Quantum free energy of three oscillators with biquadratic couplings at T = 1/2

With ħ and Boltzmann's constant 1, H = (p_x² + p_y² + p_z²)/2 + V on the whole of space, and V = (1/2)x² + (1/2)y² + 2z² + (1/2)x²y² + (1/2)y²z² + (1/2)x²z². Bound F = −T ln Z, where Z = tr e^(−H/T).

Bounds are rounded outwards (lower ones down, upper ones up), and the gaps between them come from the printed numbers.

Take a Gaussian state centred at 0 with covariances [4/9, 0, 0; 0, 4/9, 0; 0, 0, 2/9] in position and [4/5, 0, 0; 0, 4/5, 0; 0, 0, 6/5] in momentum. By Wick, ⟨x²y²⟩ = 16/81, ⟨x²z²⟩ = 8/81, ⟨y²z²⟩ = 8/81, ⟨x²⟩ = 4/9, ⟨y²⟩ = 4/9 and ⟨z²⟩ = 2/9, so ⟨H⟩ = 7/5 + 8/81 + 4/81 + 4/81 + 2/9 + 2/9 + 4/9 = 1007/405. The covariances' product has eigenvalues (n + ½)² = 4/15, 16/45, 16/45, and those Bose occupations give the entropy S = Σ[(n + 1)ln(n + 1) − n ln n] ≈ 0.7362. Any state has ⟨H⟩ − TS ≥ F (Gibbs–Bogoliubov), so F ≤ 2.1184.

Oscillator states |n,m,l⟩ of frequencies 4/3, 4/3 and 7/3 have ⟨H⟩ = (9/32)nm + (9/56)nl + (9/56)ml + (1697/1344)n + (1697/1344)m + (367/168)l + 1975/896, whose lowest values are 2.204, 3.467, 3.467, 4.389, 4.730, 4.730, 5.011. By Peierls's inequality their Boltzmann factors sum to at most Z, so all those with n, m, l ≤ 9 together give F ≤ 2.1163.

From below, V = (1/2)x² + (1/2)y² + 2z² + P with P = (1/2)(xy)² + (1/2)(yz)² + (1/2)(xz)² ≥ 0. Dropping P lowers every level, and leaves a harmonic well with floor 0 and ω² = 1, 1, 4. The floor plus Σ T ln(2 sinh(ω/2T)), about 0.42729 + 0.42729 + 0.99076, gives F ≥ 1.8453.

Now keep P, and let Π project on the harmonic well's states of few quanta. The levels of ΠHΠ bound F from above. Replacing P by the smaller PΠ(ΠPΠ)⁻¹ΠP (Bazley–Fox) bounds it from below, and changes only finitely many harmonic levels, so the rest sum exactly. Gaps are relative to the estimated mean energy above V's minimum, Δ ≈ 2.44.
quanta | states | F ≥ | F ≤ | gap/Δ | time
1 | 4 | 2.050 | 2.185 | 5.5% | <0.01 s
2 | 10 | 2.082 | 2.135 | 2.2% | <0.01 s
3 | 20 | 2.096 | 2.114 | 0.74% | <0.01 s
4 | 35 | 2.1004 | 2.1070 | 0.27% | 0.02 s
6 | 84 | 2.1025 | 2.1038 | 0.053% | 0.05 s
8 | 165 | 2.10281 | 2.10306 | 0.010% | 0.2 s
11 | 364 | 2.102877 | 2.102897 | 0.00082% | 0.6 s
14 | 680 | 2.1028824 | 2.1028844 | 8.2×10⁻⁵% | 3 s
With 20 states the first levels lie in [2.192, 2.199], [3.43, 3.46], [3.43, 3.46], [4.36, 4.38], [4.45, 4.76], [4.60, 5.28], [4.64, 5.51].

These are the bounds on F over a range of temperatures, with each simple method's parameters chosen anew.
T | harmonic: F ≥ | 680 states | Gaussian: F ≤ | Peierls: F ≤
1 | 0.937 | [1.428, 1.429] | 1.476 | 1.464
1/2 | 1.845 | [2.102, 2.103] | 2.119 | 2.117
1/4 | 1.990 | [2.190, 2.191] | 2.201 | 2.198
1/8 | 1.999 | [2.194, 2.195] | 2.202 | 2.201